Moment hierarchy for a compass-type model on the trellis lattice, K = (−1, −1, −1)

Spins 1/2 with Pauli matrices σ = (X, Y, Z) sit on the infinite trellis lattice (3³.4²). Its 2D cell has two sites (A1, A2), and A1(1,0) is A1 shifted by (1,0) cells. Each cell's five bonds form three symmetry classes:
class 1, K₁ = −1: x-bond A1–A1(1,0); y-bond A2–A2(1,0) (making chains)
class 2, K₂ = −1: z-bonds A1–A2, A1–A2(1,0) (making chains)
class 3, K₃ = −1: z-bond A1–A2(0,1) (making dimers)
H = Σ K σᵞᵢσᵞⱼ counts each bond once. Here γ is the bond's own axis. Bound the ground-state energy per site, e.

Bounds and proved ranges are rounded outwards (lower ends down, upper ends up). Gaps and percentages come from the printed numbers.

Let k₁, k₂, k₃ be the means of ⟨σᵞσᵞ⟩ over each class. Then e = −k₁ − k₂ − 0.5 k₃. A symmetry that permutes the bonds' axes permutes X, Y and Z with them, by a rotation that includes time reversal if the permutation is odd. A site's half of its bonds splits by axis into anticommuting sums, with norms (1, 1.5) at A1. Their squares add, so e ≥ −√(1² + 1.5²) ≥ −1.8028.

Any state bounds e from above. These repeat a unit along the given cell vectors, perhaps with commuting or disjoint gates on top, so that interval arithmetic can evaluate them on the infinite lattice.
optimized unit | repeated by | e ≤
two unentangled spins | (1,0) (0,1) | −1.5 + 10⁻⁶
two spins with 5 commuting gates exp(−iθSᶻSᶻ), one a bond, in local axes | (1,0) (0,1) | −1.5821
one 16-site cluster | (3,1) (2,−2) | −1.5638
one 16-site cluster joined by three 4-site gates | (3,1) (2,−2) | −1.5846

The matrix ⟨P†Q⟩ over any list of operators is positive semidefinite in every state. A ground state averaged over symmetries keeps its energy, so entries can be equated under translations and 4 point operations, and many vanish or coincide by spin symmetries and time reversal. Optimizing over the remaining entries, or moments, is a semidefinite program, whose dual certificate is verified in interval arithmetic. The list is centred on A1, with 1 included, and reach is the sum of an operator's sites' distances from the centre, in bonds. For example, with A1, A1(1,0), A2, A2(0,1) as sites 0 to 3, the matrix's real part includes
P \ Q | X₀ | X₁ | iY₀Z₂ | iY₀Z₃
X₀ | 1 | k₁ | −k₂ | −k₃
X₁ | k₁ | 1 | 0 | 0
iY₀Z₂ | −k₂ | 0 | 1 | ⟨Z₂Z₃⟩
iY₀Z₃ | −k₃ | 0 | ⟨Z₂Z₃⟩ | 1

rung | operators added (how many) | moments | e ≥ | relative gap to −1.5846 | uncertified k₁, k₂, k₃ | seconds
1 | X, Y, Z to reach 1 (18); H's own bond strings to reach 1 (5) | 11 | −1.8028 | 14% | 0.55, 0.83, 0.83 | <0.1
2 | X, Y, Z to reach 4 (153); H's own bond strings to reach 5 (52) | 221 | −1.8028 | 14% | 0.55, 0.83, 0.83 | 0.1
3 | other Pauli strings on bonds to reach 3 (176) | 469 | −1.6087 | 1.5% | 0.23, 0.92, 0.91 | 0.3
4 | products of spins two steps apart to reach 2 (153) | 912 | −1.5966 | 0.76% | 0.22, 0.92, 0.92 | 0.8
5 | three-spin products to reach 2 (270) | 1372 | −1.5901 | 0.35% | 0.20, 0.93, 0.93 | 2
6 | H's own bond strings to reach 7 (94); other Pauli strings on bonds to reach 5 (416); products of spins two steps apart to reach 5 (756); three-spin products to reach 4 (1080) | 6924 | −1.5873 | 0.17% | 0.18, 0.94, 0.93 | 110
Three-spin products live on connected triples.

Starting from rung 5's −1.5901, each group of operators is either dropped or extended by one shell, and the extensions' gains were used to choose rung 6:
operators | e ≥ if dropped | next reach (how many) | moments | e ≥ if extended
X, Y, Z | −1.5912 | 5 (228) | 1815 | −1.5901
H's own bond strings | −1.5919 | 6 (61) | 1458 | −1.5900
other Pauli strings on bonds | −1.5918 | 4 (224) | 1509 | −1.5900
products of spins two steps apart | −1.5917 | 3 (261) | 1611 | −1.5897
three-spin products | −1.5966 | 3 (702) | 1978 | −1.5886
Dropping three-spin products costs most, 0.0065 or 118% of that rung's gap. Of the extensions that were run, that of three-spin products gains most, 0.0015 or 27% of that rung's gap. Adding other Pauli strings on bonds gained 0.1941 at first, but only 0.0017 of that is lost by dropping them now.

Rung 6 raises the −1.8028 found by hand to −1.5873, with a separate certificate that isn't printed. So −1.5873 ≤ e ≤ −1.5846, which is 0.0846 to 0.0873 below the unentangled state's −1.5. Diagonalizing 16 sites with periods (4,0) (1,−2) gives an uncertified −1.5896, which the lower bound rules out for the infinite lattice. Minimizing and maximizing a mean under rung 5 and e ≤ −1.5846 bounds it too.
symmetry-averaged mean | rung 6, uncertified | best trial state | proved range
k₁ | 0.184 | 0.172 | 0.143 to 0.257
k₂ | 0.936 | 0.942 | 0.885 to 0.961
k₃ | 0.934 | 0.941 | 0.881 to 0.961

At other values of K₃, rung 5 and a state with commuting gates, its repeating unit and angles chosen afresh for each row, give these bounds, beside the rung's uncertified means:
K₃ | e ≥ | e ≤ | relative gap | k₁ | k₂ | k₃
−1.75 | −1.9449 | −1.9410 | 0.20% | 0.15 | 0.96 | 0.96
−1.5 | −1.8254 | −1.8207 | 0.26% | 0.16 | 0.95 | 0.95
−1.25 | −1.7070 | −1.7010 | 0.35% | 0.18 | 0.94 | 0.94
−0.75 | −1.4755 | −1.4644 | 0.76% | 0.23 | 0.91 | 0.91
−0.5 | −1.3645 | −1.3480 | 1.2% | 0.27 | 0.88 | 0.86
0 | −1.1917 | −1.1211 | 6.3% | 0.60 | 0.59 | 0.00